Quantum bond vibrations in a C₉H₉ skeleton with one six-membered ring

In a Su–Schrieffer–Heeger model without Coulomb terms, 9 π electrons in all, each of spin ½, move on 9 carbon atoms, bonded along 1–2–3–4–5–6–7–2, 5–8–9. The one-electron matrix h has −t on each of the 9 bonds, and each t is the coordinate of its own untruncated oscillator, with the potential (t − 1)²/κ and the quantum ω. In units of an unstrained bond's hopping, κ = 0.8 and ω = 0.05. Enclose the ground energy E, counted from the free oscillators' zero-point energy.

Bounds are rounded outwards (lower ones down, upper ones up), and both terms of a bond's energy are rounded so as to lower it. The tables' gaps come from the printed numbers.

At t = 1, det(x + h) = x(x − 1)(x + 1)(x⁶ − 8x⁴ + 17x² − 8). The occupied Hückel levels are −2.194, −1.590, −1.000, −0.811, 0, the last singly, which give −11.190. A Lewis structure that doubles 2–7, 3–4, 5–6, 8–9, at t = 1.8, gives E ≤ −4·2.8 = −11.2.

At any geometry the electrons' energy is at least −tr|X|, with X = h − μ, and tr|X| ≤ tr(A + XA⁻¹X)/2 for every matrix A > 0. That is quadratic in the t's, so H lies above a set of softened harmonic oscillators. For μ = 0 and a diagonal A, each atom adds −A/2. A bond gains −ct², with c the mean of 1/A on its two atoms, and its ground energy is −c/(1 − κc) + (ω/2)(√(1 − κc) − 1).
A = 2.2, as in McClelland's bound, gives E ≥ −9·1.1 − 9(0.7143 + 0.0051) = −16.3746. Better, take A = 1.7 on the two atoms with one bond, 2.2 on the five atoms with two bonds and 2.6 on the two atoms with three bonds:
one bond of type 1–2: c = 195/374, 1 − κc = 109/187, energy −0.8945 − 0.006
one bond of type 1–3: c = 215/442, 1 − κc = 135/221, energy −0.7963 − 0.0055
two bonds of type 2–2: c = 5/11, 1 − κc = 7/11, energy −0.7143 − 0.0051
five bonds of type 2–3: c = 60/143, 1 − κc = 95/143, energy −0.6316 − 0.0047
So E ≥ −(2·1.7 + 5·2.2 + 2·2.6)/2 − 1·0.9005 − 1·0.8018 − 2·0.7194 − 5·0.6363 = −16.1226.

From above, relaxing the bonds to t = 1 + κp, with p the bond order, moves the levels to −3.22, −2.33, −1.60, −1.39, 0, at an elastic cost of 2.957. From the unrounded levels, that determinant gives E ≤ −14.123, and mixing in states with one phonon and one electron–hole pair gives E ≤ −14.140 (30 ms). The tables give upper minus lower bound relative to the upper bound's gain over Hückel, here 2.950. The choice A = |X|, with μ at the Fermi level, makes the inequality exact at one geometry, but here μ lies on the half-filled level, so |X| is singular. The first two rows are worked above, and the last bound is a separate certificate with a full matrix A.
A | E ≥ | gap
a number | −16.3746 | 76%
by number of bonds | −16.1226 | 67%
optimized (0.1 s) | −14.401 | 8.8%

The optimized A leaves frequencies of 0.06, 0.53, 0.54, 0.58, 0.75, 0.77, 0.78, 0.81, 0.82 times ω. Against the determinant it loses 0.278, 70% of that in the potential's minimum and 30% in zero-point energy, while the phonon admixture gains 0.017. Uncertified:
bonds | relaxed t | mean t in the lower bound
1–2 | 1.57 | 1.55
2–3, 2–7 | 1.38 | 1.38
3–4, 6–7 | 1.60 | 1.59
4–5, 5–6 | 1.45 | 1.46
5–8 | 1.31 | 1.30
8–9 | 1.73 | 1.73

one change | range of relaxed t | E ≥, optimized A | E ≤ | gap
ω = 0.03 | as above | −14.367 | −14.133 | 8.0%
ω = 0.3 | as above | −14.790 | −14.213 | 19%
ω = 0.5 | as above | −15.065 | −14.262 | 26%
ω = 1 | as above | −15.680 | −14.360 | 42%
κ = 0.1 | 1.04 to 1.09 | −11.611 | −11.556 | 15%
κ = 0.2 | 1.09 to 1.18 | −12.008 | −11.924 | 11%
κ = 0.3 | 1.13 to 1.27 | −12.405 | −12.292 | 10%
κ = 1.2 | 1.44 to 2.10 | −16.018 | −15.628 | 8.8%
κ = 1.5 | 1.53 to 2.39 | −17.241 | −16.749 | 8.9%